Cutting a C₂₄H₁₈ hydrocarbon with four hexagons into fragments: lower bounds in the Hubbard model

The molecule is C₂₄H₁₈, with the SMILES C(=Cc1ccc2cccc(-c3ccccc3)c2c1)c1ccccc1. Its 24 carbons, numbered in that order, have one π orbital each, and the 27 bonds are 1–2–…–16, 17–18, 19–20–21–22–23–24, 1–19, 3–18, 6–17, 10–17, 11–16 and 19–24. The Hamiltonian is H = −t Σ hᵢⱼ + U Σ nᵢ↑nᵢ↓, where hᵢⱼ = Σσ (c†ᵢσ cⱼσ + h.c.) hops along a bond. Here t = 1 and U = 3, so energies are in units of t.

We bound E₀, the lowest energy of this finite lattice model with 24 π electrons, using interacting pieces of at most six atoms.

Bounds are rounded outwards (lower ones down, upper ones up), unless marked “about”. Gaps and percentages come from the printed numbers.

From above, the best determinant found, which breaks spin symmetry with |n↑ − n↓| up to 0.64, gives −15.838 and a matrix-product state of bond dimension 300 gives E₀ ≤ −18.577, with a hopping energy of −29.3. For a lower bound, put xᵢ = nᵢ − 1 and qᵢ = xᵢ²/2. Since Σxᵢ = 0, the on-site terms equal 3Σqᵢ. If H is cut into pieces, E₀ is at least the sum of their lowest eigenvalues, each taken over all electron numbers N and spins S (Anderson's bound).

Start with the bonds. Each term is shared equally among those of the 27 pieces that contain it. Like pieces share a row.

piece | how many | N, S | energy ≥
−h₁₂ + (3/2)(q₁ + q₂) | 12 | 2, 0 | −1.3861
−h₁,₁₉ + (3/2)q₁ + q₁₉ | 12 | 2, 0 | −1.4704
−h₆,₁₇ + q₆ + q₁₇ | 3 | 2, 0 | −1.5616

So E₀ ≥ −12×1.3861 − 12×1.4704 − 3×1.5616 = −38.9628. The pieces' ground states disagree: ⟨q₆⟩ is 0.175 in {5, 6} but 0.189 in {6, 17} (the symmetry-averaged trial state has 0.167). Moving a little of a term to the piece where it contributes the higher energy raises the sum.

The next table tunes the shares, then adds a free-electron piece that spans the whole graph (its minimum is −Σ|one-electron levels|), and then lets overlapping pieces trade terms Sᵢ·Sⱼ, xᵢxⱼ and longer hops that cancel in the sum. A linking piece is a bond that those rings miss, with its neighbours if that makes at most six.

pieces | how many | atoms in each | equal | tuned | free piece | trades | gap/hopping energy | seconds
bonds | 27 | 2 | −38.97 | −38.93 | −28.56 | −28.56 | 34% | 4.9
stars (an atom and its neighbours) | 24 | 3–4 | −24.18 | −21.82 | −21.82 | −21.64 | 10% | 5.6
connected triples | 36 | 3 | −26.08 | −24.20 | −23.29 | −23.24 | 16% | 9.2
hexagons with linking pieces | 8 | 4–6 | −22.04 | −20.73 | −20.62 | −20.22 | 5.6% | 24
connected sets of four | 54 | 4 | −25.98 | −21.30 | −21.30 | −20.39 | 6.2% | 40
bonds with all their neighbours | 27 | 4–6 | −23.94 | −21.01 | −21.01 | −19.94 | 4.7% | 53

For the bonds with all their neighbours, the three steps remove 55%, 0% and 20% of the equal shares' gap. Without the free piece, the tuned bonds do worse than simply dropping U, which gives about −32.97.

Here is a whole certificate on the hexagons with linking pieces, with the shares from the column “free piece” rounded. One piece is left with no terms. A piece's slack is its mean in the trial state less its bound.

piece | copies | N, S | energy ≥ | slack
−0.6(h₁₂ + h₃₄) − h₂₃ − 0.5h₃,₁₈ + 0.5q₁ + 2.8q₂ + 2.9q₃ + 0.2q₄ + 0.3q₁₈ | 1 | 5, 1/2 | −2.070 | 0.280
−0.4h₁₂ − h₁,₁₉ − 0.7(h₁₉,₂₀ + h₁₉,₂₄) + 2.5q₁ + 0.2q₂ + 3.3q₁₉ + 0.3(q₂₀ + q₂₄) | 1 | 5, 1/2 | −2.109 | 0.259
−0.4(h₃₄ + h₃,₁₈) − h₄₅ − 0.8h₅₆ − 0.5h₆,₁₇ − 0.7h₁₇,₁₈ + 0.1q₃ + 2.8q₄ + 3q₅ + 1.8q₆ + 2.1q₁₇ + 2.7q₁₈ | 1 | 6, 0 | −2.729 | 0.474
−0.8h₆₇ − 0.1h₆,₁₇ − (h₇₈ + h₈₉) − 0.4h₉,₁₀ + 1.2q₆ + 3(q₇ + q₈ + q₉) − 0.1q₁₀ | 1 | 6, 0 | −2.471 | 0.253
−0.5(h₉,₁₀ + h₁₁,₁₂ + h₁₁,₁₆) − 0.9h₁₀,₁₁ − 0.7h₁₀,₁₇ + 3.1q₁₀ + 2.7q₁₁ + 0.1(q₁₂ + q₁₆) + 0.9q₁₇ | 1 | 6, 0 | −2.238 | 0.380
−0.5(h₁₁,₁₂ + h₁₁,₁₆) − (h₁₂,₁₃ + h₁₃,₁₄ + h₁₄,₁₅ + h₁₅,₁₆) + 0.3q₁₁ + 2.9(q₁₂ + q₁₆) + 3(q₁₃ + q₁₄ + q₁₅) | 1 | 6, 0 | −3.714 | 0.104
−0.3(h₁₉,₂₀ + h₁₉,₂₄) − (h₂₀,₂₁ + h₂₁,₂₂ + h₂₂,₂₃ + h₂₃,₂₄) − 0.3q₁₉ + 2.7(q₂₀ + q₂₄) + 3(q₂₁ + q₂₂ + q₂₃) | 1 | 6, 0 | −3.421 | 0.101
−0.1(h₃,₁₈ + h₉,₁₀ + h₁₀,₁₁) − 0.2(h₅₆ + h₆₇) − 0.4h₆,₁₇ − 0.3(h₁₀,₁₇ + h₁₇,₁₈) | 1 | free | −1.921 | 0.244

So E₀ ≥ −2.070 − 2.109 − 2.729 − 2.471 − 2.238 − 3.714 − 3.421 − 1.921 = −20.673. The slacks add up to 2.095, which is this certificate's gap up to rounding, and 23% of that lies in the piece on {3, 4, 5, 6, 17, 18}. The best entry in the table of all the cuts gives −19.94 ≤ E₀ ≤ −18.577.